The C1–C2 π bond order in divinylborane from energy bounds alone

Divinylborane, C₄H₇B, is the planar all-trans zigzag CH₂–CH–BH–CH–CH₂, numbered 1 to 5 in that order. Its chain bonds lie in the yz plane at ±30° to +y, with the even atoms towards +z, and all its angles are 120°. Its bonds, and their symmetric copies, are C1–C2 = 1.35, C2–B3 = 1.55, C–H = 1.09 and B–H = 1.19 Å. Ĥ is the Coulomb Hamiltonian of 4 π electrons (32 more are frozen) in 5 orbitals: π₁² π₂² of Hartree–Fock (RHF) in cc-pVDZ, and the 3 virtual π combinations closest to the STO-3G space. Its rounded integrals define a finite-basis problem, not the continuum one. Energies are in mEh, with totals counted from E(RHF) = −180.202 Eh. The Fock levels are π₁ −396 (25% each on C2 and C4), π₂ −359, π₃ 155 (48% on B3), π₄ 296 (26% each on C2 and C4) and π₅ 423 (41% on B3). Percentages are uncertified weights of orbitals on atoms and, below, of vectors in excitations i → a of the RHF determinant (only the largest are listed).

ψ is the lowest of 28 ¹A₁ states (in C₂v), and A is the C1–C2 π bond order, ½(u†v + v†u) summed over spin, for their atomic p_x orbitals u and v, averaged over its C₂v images. Operators are projected on these states. Atomic orbitals are the valence STO-3G functions, projected on the active orbitals and Löwdin-orthogonalized. Enclose ⟨A⟩ in ψ from the concavity of the lowest energy of Ĥ + λA, using a sharp floor under the second level and these trial states, found anew at each λ in fixed orbitals: Ritz vectors in the Hartree–Fock determinant's Krylov spaces. Bounds are rounded outwards. Widths are taken from the printed bounds; other table entries, intermediate steps and diagnostics use unrounded values.

As exceptions, the worked example's bounds on ⟨A⟩, its δ, each λ* and ratios quoted in the text come from the printed numbers. The Ritz bound U is rounded up, and Temple's L down.

Shell by shell, RHF gives 2×0.2203 (π₁) + 2×0.2500 (π₂) ≈ 0.94. A's spectrum lies between A₋ = −1 and A₊ = 1. With ψ as a trial state, the lowest ¹A₁ level of Ĥ + λ(A − 0.94) obeys E₀(λ) ≤ E₀(0) + λ(⟨A⟩ − 0.94). So ⟨A⟩ is enclosed by a Ritz bound U ≥ E₀(0) and Temple's L = E − σ²/(β − E) ≤ E₀(±λ), where E and σ are a trial state's mean energy and spread. β is the second level (at λ = 0, 58% π₁ → π₃) rounded down, and is proved by an untimed Cholesky factorization after lifting the lowest state. λ is in mEh.

Krylov 4 (4 functions) has U = −49.065. At λ = 50, L = −52.2618 − 10.990²/(267 + 52.2618) ≈ −52.641, so ⟨A⟩ ≥ 0.94 + (−52.641 + 49.065)/50 ≈ 0.868. At λ = −50, L = −46.3773 − 10.114²/(322 + 46.3773) > −46.656, so ⟨A⟩ ≤ 0.94 + (−49.065 + 46.656)/50 ≈ 0.892.
λ | E | σ | β | L | ⟨A⟩
−200 | −40.754 | 11.3 | 373 | −41.062 | ≤ 0.900
−100 | −44.130 | 10.2 | 341 | −44.401 | ≤ 0.894
−50 | −46.377 | 10.1 | 322 | −46.656 | ≤ 0.892
−20 | −47.933 | 10.2 | 308 | −48.228 | ≤ 0.899
−10 | −48.490 | 10.3 | 303 | −48.792 | ≤ 0.913
0 | −49.066 | 10.4 | 297 | −49.377 | –
10 | −49.662 | 10.5 | 292 | −49.984 | ≥ 0.848
20 | −50.279 | 10.6 | 286 | −50.613 | ≥ 0.862
50 | −52.262 | 11.0 | 267 | −52.641 | ≥ 0.868
100 | −56.048 | 11.9 | 231 | −56.544 | ≥ 0.865
200 | −65.832 | 14.8 | 151 | −66.838 | ≥ 0.851

Summed over excited states, the uncertified curvature −E₀″(0) is χ = 2×0.0667²/347 (58% π₁ → π₃) + 2×0.125²/639 (36% π₂² → π₃²) + 2×0.127²/805 (28% π₂² → π₄²) + 2×0.109²/892 (23% π₁ π₂ → π₄ π₅) + … ≈ 0.000207. If the uncertainty δ = U − L(0) = 0.312 and χ stayed constant, ±λ would give a width of 2δ/λ + χλ, which is least, 0.023, at λ* = √(0.624/0.000207) ≈ 55. Of the actual 0.024, rounding aside, about 45% comes from curvature, 36% from the errors of L and the rest from the error of U. Upper bounds E cannot replace L: doing so at λ = ±1 would claim [0.881299, 0.881502], and miss the true 0.881208.

For each trial space, trying round λ in a range set by λ*, the excitation gap and A's spread, and with the width in units of 0.0592, the distance from RHF's 0.9404 to the uncertified true 0.8812:
trial | dimension | ms each | δ | λ* | best λ tried | lower | upper | width
RHF | 1 | <0.1 | 120 | 1100 | 200, −2000 | −0.3 | A₊ | 22
Krylov 2 | 2 | 0.3 | 11 | 330 | 200, −500 | 0.73 | 0.93 | 3.4
Krylov 4 | 4 | 0.4 | 0.31 | 55 | ±50 | 0.868 | 0.892 | 0.41
Krylov 6 | 6 | 0.6 | 0.010 | 9.8 | ±10 | 0.8791 | 0.8833 | 0.071
Krylov 8 | 8 | 0.8 | 0.00022 | 1.5 | ±2 | 0.88088 | 0.88153 | 0.011

From Krylov 4 to Krylov 8, δ shrinks 1400-fold and the width 37-fold. The RHF value, 0.940423, is first excluded by Krylov 2, and Krylov 8 proves that correlation in this space lowers ⟨A⟩ by 0.05889 to 0.05955. Of the uncertified shift, −0.0592, changes of occupation (chiefly π₁ −0.063, π₂ −0.072, π₃ +0.052, π₄ +0.062 and π₅ +0.021) supply −0.0546. The other −0.0046 is off-diagonal, A_pq times the density matrix, with its largest terms from π₃–π₅ (2×0.137×(−0.0314) ≈ −0.0086) and π₁–π₃ (2×0.0761×0.0274 ≈ 0.0042).

Varying C1–C2, with new orbitals but λ kept near its best value above, Krylov 8 gives:
C1–C2 | RHF value | β − U | δ | λ | lower | upper
1.20 Å | 0.953 | 402 | 0.00010 | ±1 | 0.91150 | 0.91184
1.35 Å | 0.94 | 346 | 0.00022 | ±2 | 0.88088 | 0.88153
1.50 Å | 0.927 | 270 | 0.00046 | ±2 | 0.8439 | 0.8451
1.60 Å | 0.917 | 223 | 0.00070 | ±2 | 0.8158 | 0.8174

So ⟨A⟩ falls at each step from 1.20 Å to 1.60 Å.